The 1sσ level of FH⁹⁺ at R = 0.6 bohr

An electron in ℝ³ has H = −½Δ − 9/r_A − 1/r_B in atomic units, with A and B fixed 0.6 apart. In ξ = (r_A+r_B)/0.6 and η = (r_B−r_A)/0.6, 1sσ has axial angular momentum m = 0, no node in ξ and no node in η. We enclose the 1sσ eigenvalue E.

Bounds are rounded outwards (lower ones down, upper ones up). Gaps and percentages come from the printed numbers, unless stated otherwise.

At R = 0 the level is the 1s state of charge 10, at −50. At large R, 1sσ becomes A's n = 1 parabolic state with n₁ = 0, n₂ = 0, at −81/2. The multipole series −81/2 − 1/R estimates −42.1667, without proof.

With E = −(50/9)p², 2r_Ar_B(H−E) splits into
X = −∂(ξ²−1)∂ + p²(ξ²−1) − 6ξ on ξ > 1 and Y = −∂(1−η²)∂ + p²(1−η²) − 4.8η on |η| < 1.
Let α be X's lowest eigenvalue, and β Y's lowest. Both grow with p, and they cancel at the p of 1sσ. So any p and λ with α ≥ λ ≥ −β prove E ≥ −(50/9)p², and the reverse inequalities prove the reverse.

For a lower bound take p = 2.77 and λ = −0.55, and put ν = 6/2p = 300/277 and x = 5.54(ξ−1). Expand in Laguerre functions, f = e^(−x/2) Σ cₖLₖ(x). X is the diagonal 11.08(k+1/2) − ν(ν−1) − 6, plus D†D with D = x d/dx + x/2 − 23/277. D†D is a sum of squares that link neighbouring k. Dropping the squares that reach k ≥ 2 can only lower X + 0.55. It leaves a diagonal tail ≥ 22.1 and this form, exact in the proof and rounded here:
(7.311×10⁻⁵)c₀² + 11.08c₁² + (0.08303c₀ + c₁)².
Gaussian elimination, here and below on the exact form, gives the pivots 0.00697 (c₀), 11.1 (c₁). Each negative one counts an eigenvalue under λ, and with no negative pivot, α ≥ −0.55.

On series Σ (2l+1)uₗPₗ(η) of Legendre polynomials, Y − 0.55 has the form Σ [(2l+1)(l²+l−5.35)uₗ² + 4.8(l+1)(uₗ−uₗ₊₁)² + 7.6729(l+1)(l+2)(uₗ−uₗ₊₂)²/(2l+3)]. Dropping the squares that reach l ≥ 6 leaves a tail ≥ 36.65 and this symmetric 6×6 band matrix:
l | diagonal | to l+1 | to l+2 | pivot
0 | 4.565 | −4.8 | −5.115 | 4.57
1 | 13.56 | −9.6 | −9.207 | 8.51
2 | 45.52 | −14.4 | −13.15 | 13.4
3 | 106.4 | −19.2 | −17.05 | 26.7
4 | 188.2 | −24 | – | 84.7
5 | 312.2 | – | – | 265
With no negative pivot, β ≥ 0.55 and E ≥ −(50/9)(2.77)² ≥ −42.63.

For an upper bound keep every square, but set the coefficients with k ≥ 2 or l ≥ 6 to zero, which can only raise α and β. At p = 2.75, λ = −0.58 and ν = 12/11, X + 0.58 gives
−0.01917c₀² + 10.98c₁² + (0.09091c₀ + c₁)² + (−0.9091c₁)²,
which is about −0.011 at (c₀, c₁) = (1, 0), so α < −0.58. Y − 0.58 gives Σ [(2l+1)(l²+l−5.38)uₗ² + 4.8(l+1)(uₗ−uₗ₊₁)² + 7.5625(l+1)(l+2)(uₗ−uₗ₊₂)²/(2l+3)], which is about −0.41 at (u₀, u₁, u₂, u₃, u₄, u₅) = (31, 20, 9, 3, 1, 0). So β < 0.58 and E < −42.01.

Keeping N Laguerre and L Legendre terms, and tuning p, gives these bounds on E. The spreads are the distances between the two bounds on α, and on β, at the true p.
N | L | α spread | β spread | lower | upper | gap/(−E) | time
0 | 0 | – | – | −155 | none | – | 7 ms
2 | 2 | 4×10⁻⁵ | 6 | −116 | −32 | 199% | 7 ms
2 | 4 | 4×10⁻⁵ | 0.7 | −48.0 | −41.7 | 15% | 7 ms
2 | 6 | 4×10⁻⁵ | 0.008 | −42.225 | −42.166 | 0.14% | 6 ms
2 | 8 | 4×10⁻⁵ | 2×10⁻⁵ | −42.16995 | −42.16946 | 0.0012% | 8 ms
3 | 10 | 8×10⁻⁷ | 2×10⁻⁸ | −42.1695186 | −42.1695126 | 1.4×10⁻⁵% | 7 ms
4 | 10 | 3×10⁻⁸ | 2×10⁻⁸ | −42.16951391 | −42.16951357 | 8.1×10⁻⁷% | 7 ms
The first row, with no squares, solves 2p + 3/p − 9/p² = 10.8. With long cuts but one whole group of squares omitted, the bound is −88.6 without p²(1−η²) (110% too low), −51.1 without 4.8(1−η) (21% too low) and −42.224 without D†D (0.13% too low). The estimate −42.1667 was 0.0067% too high.

Uncertified, the eigenfunctions of X and Y for 1sσ have ⟨ξ⟩ = 1.184, ⟨ξ²⟩ = 1.436, ⟨η⟩ = 0.813 and ⟨η²⟩ = 0.696. So ⟨1/r_A⟩ = (10/3)(1.184 + 0.813)/(1.436 − 0.696) = 9.00, ⟨1/r_B⟩ = (10/3)(1.184 − 0.813)/(1.436 − 0.696) = 1.67. Their unrounded values give ⟨−½Δ⟩ = 40.5 and, by the virial theorem, dE/dR = 2.8.

Changing B's charge at R = 0.6, cuts that reach a gap of 0.01% before rounding give:
Z_B | p | N | L | E
0 | 2.7 | 1 | 7 | [−40.504, −40.499]
0.25 | 2.7 | 2 | 7 | [−40.921, −40.916]
0.5 | 2.7 | 2 | 7 | [−41.338, −41.333]
0.75 | 2.7 | 2 | 7 | [−41.756, −41.751]
1 | 2.8 | 2 | 7 | [−42.174, −42.169]
1.25 | 2.8 | 2 | 7 | [−42.592, −42.587]
1.5 | 2.8 | 2 | 7 | [−43.011, −43.006]
The lowest m = 0 level is concave in Z_B, with slope −⟨1/r_B⟩, so the chords beside 1 prove 1.65 ≤ ⟨1/r_B⟩ ≤ 1.70.